LiHe⁴⁺ at a bond length of 1, 4pσ state: a lower bound for an excited state, by cutting at its nodes

An electron moves around two fixed nuclei on the z axis: A, of charge 3, at z = −0.5, and B, of charge 2, at z = 0.5. Its distances are a from A and b from B. In atomic units, without the constant Coulomb energy between A and B,
  H = −∇²/2 + V, with V = −3/a − 2/b.
Use the prolate spheroidal coordinates λ = a + b and μ = a − b, and let p = λ² − μ², so that λ ≥ 1, −1 ≤ μ ≤ 1 and V = 2μ/p − 10λ/p. The eigenfunctions with angular momentum 0 about the axis can be taken to be a function of λ times a function of μ. E is the energy of the one with two nodes in λ and one node in μ, named here by its united-atom limit. Numerically, E ≈ −0.844336 (computed). The task is to prove E ≥ −0.848 without a basis set.

On functions of λ and μ, 0.5p(H + 0.848) acts as the sum of
  L = −(λ² − 1)∂²/∂λ² − 2λ∂/∂λ + 0.424λ² − 5λ and
  M = −(1 − μ²)∂²/∂μ² + 2μ∂/∂μ + μ − 0.424μ².
Let F be L's eigenvalue with two nodes, and G be M's with one node. If −0.848 is replaced by a higher energy, F + G falls, because p > 0, and it vanishes at E. So the claim is that F + G ≥ 0. Numerically F ≈ −1.8151 and G ≈ 1.8513, so the two lower bounds can afford to lose 0.0362 between them.

To bound an eigenvalue with n nodes, cut the range at any n points. Vanishing there is n conditions, so by the min–max principle the eigenvalue is at least the lowest of the pieces' own lowest eigenvalues, for functions that vanish at the cuts. Nothing is lost if the cuts are at the true nodes. By Barta's inequality, a piece's lowest eigenvalue is at least the infimum of w = Lφ/φ, or Mφ/φ, for any smooth φ that is positive inside it. Take φ to be exp(−S) times a factor that vanishes at the cuts, with separate coefficients in S on each piece. Each round works on one variable, and first tries moving its cuts, if any are free to move. If there are none, or that wins back too little of the loss, it adds a term instead. The terms to try are drawn at random from a short list, with some constants sized from the computed mean of λ on its outermost piece. They are judged by the total over the pieces, since moving the cuts can share out a gain. Optimized values are only computed. The losses come from the printed numbers, as does the final percentage, which is rounded up.

A hydrogen-like 4p orbital with this energy has its radial nodes at r ≈ 1.06 and 2.78. At that distance from the axis in the midplane, λ = √(1 + 4r²), so first cut at λ = 2.3 and 5.6.
On 1 ≤ λ ≤ 2.3, with φ = (2.3 − λ) exp(−αλ),
  w = −α²(λ² − 1) + (2α − 5)λ + 0.424λ² − 2α(λ² − 1)/(2.3 − λ) + 2λ/(2.3 − λ).
The best choice is α ≈ 0.271, for which inf w ≈ −2.95.
On 2.3 ≤ λ ≤ 5.6, with φ = (5.6 − λ)(λ − 2.3) exp(−αλ),
  w = −α²(λ² − 1) + (2α − 5)λ + 0.424λ² − (2 + 15.8λ − 6λ²)/((5.6 − λ)(λ − 2.3)) + 2α(7.9 − 2λ)(λ² − 1)/((5.6 − λ)(λ − 2.3)).
The best choice is α ≈ 0.415, for which inf w ≈ −1.69.
On λ ≥ 5.6, with φ = (λ − 5.6) exp(−αλ),
  w = −α²(λ² − 1) + (2α − 5)λ + 0.424λ² + 2α(λ² − 1)/(λ − 5.6) − 2λ/(λ − 5.6).
The best choice is α ≈ 0.411, for which inf w ≈ −2.73.

First cut μ at the node of the united atom's spherical harmonic, μ = 0.
On −1 ≤ μ ≤ 0, with φ = −μ exp(−αμ),
  w = 2α(1 − μ²)/μ + 2 − α²(1 − μ²) + (1 − 2α)μ − 0.424μ².
The best choice is α ≈ 0.000, for which inf w ≈ 0.58.
On 0 ≤ μ ≤ 1, with φ = μ exp(−αμ),
  w = 2α(1 − μ²)/μ + 2 − α²(1 − μ²) + (1 − 2α)μ − 0.424μ².
The best choice is α ≈ 0.046, for which inf w ≈ 2.48.

Round 1. The bounds lose 1.1 on F and 1.3 on G, so work on G. The lowest piece is −1 ≤ μ ≤ 0. A piece's level rises as it shrinks, so adjust the cut numerically, towards equal bounds. Rounded, the new cut is at μ = −0.24, and inf w on the pieces is 1.717 and 1.680.

Round 2. The bounds lose 1.1 on F and 0.17 on G, so work on F. The lowest piece is 1 ≤ λ ≤ 2.3. A piece's level rises as it shrinks, so adjust the cuts numerically, towards equal bounds. Rounded, the new cuts are at λ = 2.19 and 5.63, and inf w on the pieces is −2.61, −2.65 and −2.60.

Round 3. The bounds lose 0.83 on F and 0.17 on G, so work on F. An attempt to move the cuts gains little. The piece whose bound is furthest below its own computed level is λ ≥ 5.63, where the best S is about 0.41λ, for which w is 73.74, 3.66, −2.55, 5.83 and 61.68 at λ = 5.8, 6.8, 8.7, 13.5 and 23. Try another term in S:
  term | inf w on each piece
  1/(1 + λ) | −2.39, −2.08, 0.06
  ln(λ) | −2.40, −2.03, −0.44
  ln(1 + λ) | −2.37, −2.09, −0.67
  1/(10 + λ) | −2.39, −2.18, −0.72
  λ³ | −2.45, −2.35, −2.60
On the unbounded piece, λ² or λ³ would send w to −∞, so neither is ever used there, and the last entry in such a row is just the old bound.
Keep 1/(1 + λ), which has the highest total, so that S = αλ + β/(1 + λ).

Round 4. The bounds lose 0.57 on F and 0.17 on G, so work on F. The lowest piece is 1 ≤ λ ≤ 2.19. A piece's level rises as it shrinks, so adjust the cuts numerically, towards equal bounds. Rounded, the new cuts are at λ = 2.029 and 5.242, and inf w on the pieces is −1.869, −1.875 and −1.870.

Round 5. The bounds lose 0.060 on F and 0.17 on G, so work on G. An attempt to move the cut gains little. The piece whose bound is furthest below its own computed level is −0.24 ≤ μ ≤ 1, where the best S is about 0.255μ, for which w is 2.06, 2.05, 1.99, 1.87 and 1.75 at μ = −0.2, 0.1, 0.4, 0.7 and 0.9. Try another term in S:
  term | inf w on each piece
  1/(2 + μ) | 1.8059, 1.8472
  ln(2 + μ) | 1.8114, 1.8529
  μ² | 1.8216, 1.8627
  ln(2 − μ) | 1.8214, 1.8425
Keep μ², which has the highest total, so that S = αμ + βμ².

Round 6. The bounds lose 0.060 on F and 0.030 on G, so work on F. An attempt to move the cuts gains little. The piece whose bound is furthest below its own computed level is λ ≥ 5.242, where the best S is about 0.55874λ + 14.01/(1 + λ), for which w is −1.719, −1.808, −1.838, −1.046 and 12.367 at λ = 5.4, 6.4, 8.3, 13.1 and 22.6. Try another term in S:
  term | inf w on each piece
  1/(10 + λ) | −1.850, −1.786, −1.787
  ln(λ) | −1.855, −1.794, −1.786
  λ² | −1.849, −1.798, −1.870
  λ³ | −1.850, −1.809, −1.870
Keep 1/(10 + λ), which has the highest total, so that S = αλ + β/(1 + λ) + γ/(10 + λ).

Round 7. The bounds lose 0.035 on F and 0.030 on G, so work on F. The lowest piece is 1 ≤ λ ≤ 2.029. A piece's level rises as it shrinks, so adjust the cuts numerically, towards equal bounds. Rounded, the new cuts are at λ = 2.0215 and 5.2343, and inf w on the pieces is −1.8231, −1.8232 and −1.8229.

Round 8. The bounds lose 0.0081 on F and 0.030 on G, so work on G. The lowest piece is −1 ≤ μ ≤ −0.24. A piece's level rises as it shrinks, so adjust the cut numerically, towards equal bounds. Rounded, the new cut is at μ = −0.2459, and inf w on the pieces is 1.8499 and 1.8500.

The bounds are now about −1.8232 and 1.8499, whose sum is safely positive. So it is enough to prove F ≥ −1.84 and G ≥ 1.84. On each piece, try subsets of the terms, and keep the fewest that leave room for rounding. Round their coefficients one at a time, optimizing the rest again. With these rounded coefficients, each piece's inequality is one for a polynomial on an interval, and is proved by Bernstein subdivision:
  1 ≤ λ ≤ 2.0215: φ = (2.0215 − λ) exp(−S) with S = 1.969λ + 190/(10 + λ) gives w ≥ −1.84
  2.0215 ≤ λ ≤ 5.2343: φ = (5.2343 − λ)(λ − 2.0215) exp(−S) with S = 0.651λ + 1.16/(1 + λ) + 26/(10 + λ) gives w ≥ −1.84
  λ ≥ 5.2343: φ = (λ − 5.2343) exp(−S) with S = 0.5935λ + 11.7/(1 + λ) + 20/(10 + λ) gives w ≥ −1.84
  −1 ≤ μ ≤ −0.2459: φ = (−0.2459 − μ) exp(−S) with S = 0.245μ − 0.033μ² gives w ≥ 1.84
  −0.2459 ≤ μ ≤ 1: φ = (0.2459 + μ) exp(−S) with S = 0.25μ − 0.04μ² gives w ≥ 1.84
Hence F + G ≥ 0, and E ≥ −0.848, which is within 0.44% of the computed E.